24 + 5 unequal charges on the sphere S² with the Coulomb repulsion 1/r

29 classical particles lie on the unit sphere in ℝ³: 24 of kind A with charge q = 1 and 5 of kind B with charge q = 6. A pair at chord distance r has the energy qq′ times 1/r. Enclose the lowest total energy E₀.

Bounds are rounded outwards (lower ones down, upper ones up). Unless stated otherwise, gaps come from the printed bounds.

With t = x·y = 1 − r²/2, two unit charges have f(t) = 1/(2 − 2t)^(1/2). The zonal polynomials of S² are P₁ = t, P₂ = (3t² − 1)/2, P₃ = (5t³ − 3t)/2, P₄ = (35t⁴ − 30t² + 3)/8, … By the addition theorem, Σ_ij z_i z_j P_k(t_ij) ≥ 0 for any weights z.

First take z = q. Then any h = Σ c_k P_k ≤ f with c₁, c₂, … ≥ 0 gives E₀ ≥ [2916c₀ − 204h(1)]/2, as Σq = 54 and Σq² = 204. That is the Delsarte–Yudin problem for M = 243/17 ≈ 14.294 equal particles. If their low multipoles vanished, a particle's partners would have Σ t^j = M⟨t^j⟩ − 1, with the uniform average ⟨t^j⟩, that is −1, 3.7647, −1, 1.8588, −1, 1.042, … The best h of degree m touches f at the nodes t of their Gauss or Radau rule, with weights w, and proves 102 Σ w f. The table uses the unrounded t and w.
m | t (w) | f(t) | lower bound
1 | −0.075 (13.29) | 0.6819 | 924
2 | −1 (3.26), 0.225 (10.04) | 0.5000, 0.8032 | 988.3
3 | −0.624 (6.37), 0.430 (6.92) | 0.5548, 0.9367 | 1021.9
4 | −1 (1.34), −0.395 (6.34), 0.506 (5.62) | 0.5000, 0.5986, 1.006 | 1031.7
5 | −0.849 (2.75), −0.250 (5.47), 0.533 (5.07) | 0.5200, 0.6323, 1.035 | 1034.1

A single h touches f at the same t for all pairs, whatever their charges. Instead give pairs of the kinds a and b their own h_ab = c_ab + Σ G_k[a, b] P_k ≤ f. If the matrices G_k are positive semidefinite, each multipole term T_k = ½ Σ_ij q_i q_j G_k[a_i, a_j] P_k(t_ij) is nonnegative, and E is a constant plus Σ_pairs qq′(f − h_ab) + Σ T_k. A certificate of degree 4, checked in interval arithmetic, is
h_AA = 0.85209 + 0.6319 P₁ + 0.4245 P₂ + 0.2699 P₃ + 0.1252 P₄
h_AB = 0.83937 + 0.5485 P₁ + 0.31 P₂ + 0.1432 P₃ + 0.0423 P₄
h_BB = 0.81332 + 0.4762 P₁ + 0.2264 P₂ + 0.0779 P₃ + 0.0143 P₄
The G_k pass an exact positivity test, with determinants 5.9×10⁻⁵, 6.8×10⁻⁶, 0.00052, 1.1×10⁻⁶. The constant is qq′c_ab for each pair, less ½q² Σ_k G_k[a, a] for each particle:
E₀ ≥ 276 × 0.85209 + 720 × 0.83937 + 360 × 0.81332 − 12 × 1.4515 − 90 × 0.7948 = 1043.36844.

Semidefinite programs give the best certificates. The middle columns are the dual optimum's nearest shell with at least 0.05 partners, as t (partners), and are uncertified.
degree | A around A | A around B | B around B | lower bound | seconds
1 | 0.031 (23) | −0.066 (24) | −0.174 (4) | 926 | 0.05
2 | 0.371 (18.55) | 0.234 (16.93) | 0.071 (3.35) | 991.9 | 0.08
4 | 0.711 (9.83) | 0.501 (9.55) | 0.24 (2.45) | 1043.4 | 0.1
6 | 0.811 (5.72) | 0.555 (9.52) | 0.198 (2.14) | 1054.54 | 0.2
9 | 0.849 (3.24) | 0.623 (8.99) | −0.105 (3.33) | 1059.375 | 0.3
15 | 0.85 (3.14) | 0.63 (8.65) | −0.103 (3.32) | 1059.600 | 0.6
24 | 0.85 (3.13) | 0.63 (8.65) | −0.104 (3.32) | 1059.606 | 1.2

The best of 800 numerical descents (point group C2) has its nearest pairs in these ranges (up to four in a row).
pairs | t (partners) | energy of all such pairs
A around A | 0.88 to 0.8 (3.58), 0.6 to 0.36 (3.92), 0.23 (0.17), 0.11 to −0.32 (6.75) | 238.735
A around B | 0.67 to 0.6 (7.2), 0.33 to 0.05 (6.8), −0.2 to −0.28 (1.2), −0.34 to −0.46 (2.8) | 584.804
B around B | 0.31 (0.8), −0.15 (1.6), −0.49 to −0.5 (1.2), −0.95 (0.4) | 236.531
So 1059.606 ≤ E₀ ≤ 1060.070. Relative to the correlation energy (the 295.9 saved over random positions), the gap is 8.8% with a single h of degree 5, and with matrices 45% at degree 1, 23% at 2, 5.6% at 4, 1.9% at 6, 0.23% at 9, 0.16% at 15 and 0.16% at 24.

From unrounded values, the last gap comes from f − h on BB pairs (29%), f − h on AA pairs (22%), T₂ (11%), f − h on AB pairs (9%) and other terms, each no larger (29% in all). In the degree-24 certificate, the top eigenvectors of G₁, G₂, …, times the charges, weight a B 4.84, 3.82, 2.69, 1.56, 0.49, −0.41, −1.08, −1.44 times as much as an A, against the charge ratio 6.